Choosing moments to bound the energy of a 2×6 ladder in the Hubbard model

The 12 sites have one orbital each, and the 16 bonds are 1–2–3–4–5–6, 7–8–9–10–11–12, 1–7, 2–8, 3–9, 4–10, 5–11 and 6–12. The Hamiltonian is H = −t Σ hᵢⱼ + Σ εᵢnᵢ + U Σ nᵢ↑nᵢ↓, where hᵢⱼ = Σσ (c†ᵢσ cⱼσ + h.c.) hops along a bond. Here t = 1 and U = 8, so energies are in units of t. The site energy εᵢ is −1 on sites 2, 5, 8 and 11, and 0 elsewhere.

E₀ is the lowest energy of this finite lattice model with 10 electrons. Which of 10 families of constraints raise a lower bound on it most cheaply?

Bounds are rounded outwards (lower ones down, upper ones up), and in the table of candidates, shares between 1.5% and 2% are rounded down. Unless stated otherwise, gaps and percentages come from the printed numbers.

The one-electron levels are −3.2470, −2.8794, −1.5550, −1.2470, −0.8794, −0.6527, −0.1981, 0.4450, 0.5321, 1.3473, 1.8019 and 2.5321, so 10 free electrons close a shell below a gap of 0.2267, at a total of −19.62. With the interaction, the best determinant found, which breaks spin symmetry with |n↑ − n↓| up to 0.93, gives E₀ ≤ −9.5087, and a Lanczos vector of spin 0 over 627,264 determinants gives E₀ ≤ −11.3121. Their difference, 1.8034, serves as the correlation energy.

A ground state makes the matrix ⟨A†B⟩ positive semidefinite for A, B in any list of operators, and has ⟨A†(Σnᵢ − 10)⟩ = 0, so the least ⟨H⟩ under these conditions is a lower bound. The first list has 1, cᵢσ, nᵢ, nᵢ↑nᵢ↓, cᵢ↑cᵢ↓, the spins Sᵢ and their adjoints. Averaging over spin rotations and the four permutations of the sites that preserve H leaves 144 unknown moments, and the bound is −19.2416. No state has the optimal moments found. They make site 2 empty, single and double with probabilities p₀ = 0.000, p₁ = 1.000 and p₂ = 0.000, for which Cauchy–Schwarz limits √(⟨h₁₂⟩² + ⟨h₂₃⟩² + ⟨h₂₈⟩²) to √(8p₁)(√p₀ + √p₂) = 0.00, yet they have √(1.064² + 1.099² + 0.588²) = 1.64.

At site 2 the equations of motion are
  [c₂↑, H] = −c₂↑ − c₁↑ − c₃↑ − c₈↑ + 8n₂↓c₂↑,
  [n₂↓c₂↑, H] = 7n₂↓c₂↑ − (n₂↓c₁↑ − S⁻₂c₁↓ + c†₁↓c₂↑c₂↓) − (n₂↓c₃↑ − S⁻₂c₃↓ + c†₃↓c₂↑c₂↓) − (n₂↓c₈↑ − S⁻₂c₈↓ + c†₈↓c₂↑c₂↓).
They suggest some of these 10 candidates, each taken together with adjoints, spin-rotated images and i ↔ j:
- Hubbard operators: nᵢ↓cᵢ↑ on the 12 sites
- hops: Σσ c†ᵢσ cⱼσ on the 16 bonds
- spin-flip hops: c†ᵢ↑cⱼ↓ on the 16 bonds
- spin-dressed electrons: Sᶻᵢcⱼ↑ + S⁻ᵢcⱼ↓ on the 16 bonds
- charge-dressed electrons: nᵢcⱼ↑ on the 16 bonds
- spin-dressed Hubbard operators: Sᶻᵢ(nⱼ↓ − ½)cⱼ↑ + S⁻ᵢ(nⱼ↑ − ½)cⱼ↓ on the 16 bonds
- distant spin dressings: Sᶻᵢcₖ↑ + S⁻ᵢcₖ↓ on the 18 pairs i, k two bonds apart
- distant charge dressings: nᵢcₖ↑ on the 18 pairs i, k two bonds apart
- two-site density matrices: ρ ⪰ 0 on the 16 bonds
- stationarity conditions: ⟨[H, A†B]⟩ = 0, true of any eigenstate, for A and B of the form cᵢ↑ or nᵢ↓cᵢ↑

Each round tries every candidate left. The table gives the share of the remaining gap that it closes, and in brackets the moments that it adds. Of those that close at least 2% and a third of the round's largest share, the best per added moment is kept. A row ends when its family is kept. We stop after six rounds. Figures for sets whose bounds aren't printed use unrounded values.

candidate | round 1 | round 2 | round 3 | round 4 | round 5 | round 6
Hubbard operators | 67% (54) | 62% (40)
hops | 9% (166) | 12% (158) | 0% (158) | 0% (158) | 0% (158) | 0.1% (144)
spin-flip hops | 0% (126) | 12% (118) | 1% (118) | 2% (104) | 0.1% (104) | 0% (93)
spin-dressed electrons | 0% (217) | 26% (203) | 43% (283)
charge-dressed electrons | 17% (214) | 12% (200) | 7% (280) | 7% (466) | 5% (664) | 7% (850)
spin-dressed Hubbard operators | 0% (245) | 10% (231) | 7% (283) | 34% (439)
distant spin dressings | 0% (260) | 11% (260) | 28% (324) | 25% (545) | 26% (772)
distant charge dressings | 0.2% (252) | 0% (252) | 5% (316) | 3% (555) | 1% (757) | 2% (961)
two-site density matrices | 28% (14)
stationarity conditions | 0% (57) | 0.2% (55) | 1.9% (44) | 1% (44) | 1% (44) | 1% (44)

round | added | moments | largest block | seconds for the kept set | E₀ ≥ | gap/correlation energy
1 | two-site density matrices | 158 | 6 | 0.1 | −16.9897 | 315%
2 | Hubbard operators | 198 | 6 | 0.1 | −13.4686 | 120%
3 | spin-dressed electrons | 481 | 14 | 0.3 | −12.5474 | 68%
4 | spin-dressed Hubbard operators | 920 | 22 | 1.0 | −12.1276 | 45%
5 | distant spin dressings | 1692 | 31 | 3.5 | −11.9191 | 34%
6 | charge-dressed electrons | 2542 | 39 | 14 | −11.8793 | 31%

The spin-dressed electrons work together with the two-site density matrices: they raise the bound by under 0.001 in round 1, but by 1.480 in round 2. Once the Hubbard operators are in, the gain from spin-flip hops falls from 0.675 to 0.021. Leaving one family out of the final set multiplies its gap by 1.05 (two-site density matrices), 5.4 (Hubbard operators), 2.0 (spin-dressed electrons), 1.42 (spin-dressed Hubbard operators), 1.36 (distant spin dressings) and 1.07 (charge-dressed electrons).

Here are some uncertified moments of the optima found, beside the symmetry-averaged trial state's. Some spin correlations are left out.

moment | round 1 | round 2 | round 6 | trial state
⟨n₁⟩ | 0.719 | 0.841 | 0.838 | 0.887
⟨n₂⟩ | 0.936 | 0.892 | 0.904 | 0.922
⟨n₃⟩ | 0.845 | 0.766 | 0.758 | 0.690
⟨n₁↑n₁↓⟩ | 0.015 | 0.022 | 0.021 | 0.023
⟨n₂↑n₂↓⟩ | 0.029 | 0.042 | 0.042 | 0.042
⟨n₃↑n₃↓⟩ | 0.018 | 0.020 | 0.025 | 0.022
⟨h₁₂⟩ | 0.937 | 0.834 | 0.749 | 0.785
⟨h₁₇⟩ | 1.008 | 0.854 | 0.708 | 0.554
⟨h₂₃⟩ | 0.945 | 0.758 | 0.745 | 0.640
⟨h₂₈⟩ | 0.994 | 0.706 | 0.478 | 0.378
⟨h₃₄⟩ | 0.926 | 0.804 | 0.751 | 0.847
⟨S₁·S₂⟩ | – | – | −0.287 | −0.423
⟨S₁·S₇⟩ | – | – | −0.241 | −0.256
⟨S₂·S₃⟩ | – | – | −0.224 | −0.136
⟨S₂·S₈⟩ | – | – | −0.142 | −0.178

The mean occupations per one-electron orbital, each rounded on its own, are:

level | round 1 | round 2 | round 6 | trial state
−3.2470 | 2.000 | 1.850 | 1.688 | 1.668
−2.8794 | 1.998 | 1.779 | 1.645 | 1.591
−1.5550 | 1.986 | 1.586 | 1.537 | 1.574
−1.2470 | 1.955 | 1.256 | 1.436 | 1.400
−0.8794 | 0.067 | 0.903 | 0.916 | 1.093
−0.6527 | 1.906 | 1.077 | 1.155 | 0.796
−0.1981 | 0.014 | 0.739 | 0.513 | 0.603
0.4450 | 0.001 | 0.319 | 0.226 | 0.177
0.5321 | 0.024 | 0.262 | 0.261 | 0.281
1.3473 | 0.004 | 0.137 | 0.229 | 0.319
1.8019 | 0.044 | 0.040 | 0.238 | 0.330
2.5321 | 0.001 | 0.052 | 0.155 | 0.168

With the multipliers checked in interval arithmetic, the families kept give −11.8793 ≤ E₀ ≤ −11.3121. For other values of U, here is the bracket with the first list and Hubbard operators, and the share of it that one more family closes.

U | −8 | −2 | 1 | 2 | 4 | 16
E₀ ≤ | −50.710 | −25.481 | −17.432 | −15.792 | −13.528 | −9.752
E₀ ≥ | −51.300 | −25.919 | −17.872 | −16.773 | −15.372 | −12.859
hops | 0% | 0% | 0% | 0% | 0% | 0%
spin-flip hops | 0% | 0% | 0% | 0% | 0% | 0%
spin-dressed electrons | 25% | 24% | 49% | 47% | 50% | 55%
charge-dressed electrons | 48% | 26% | 13% | 11% | 14% | 27%
spin-dressed Hubbard operators | 15% | 12% | 7% | 7% | 9% | 29%
distant spin dressings | 5% | 22% | 35% | 34% | 36% | 34%
distant charge dressings | 12% | 18% | 13% | 12% | 11% | 9%
two-site density matrices | 0% | 0% | 0.1% | 1% | 6% | 37%
stationarity conditions | 2% | 1% | 1% | 1% | 1% | 1%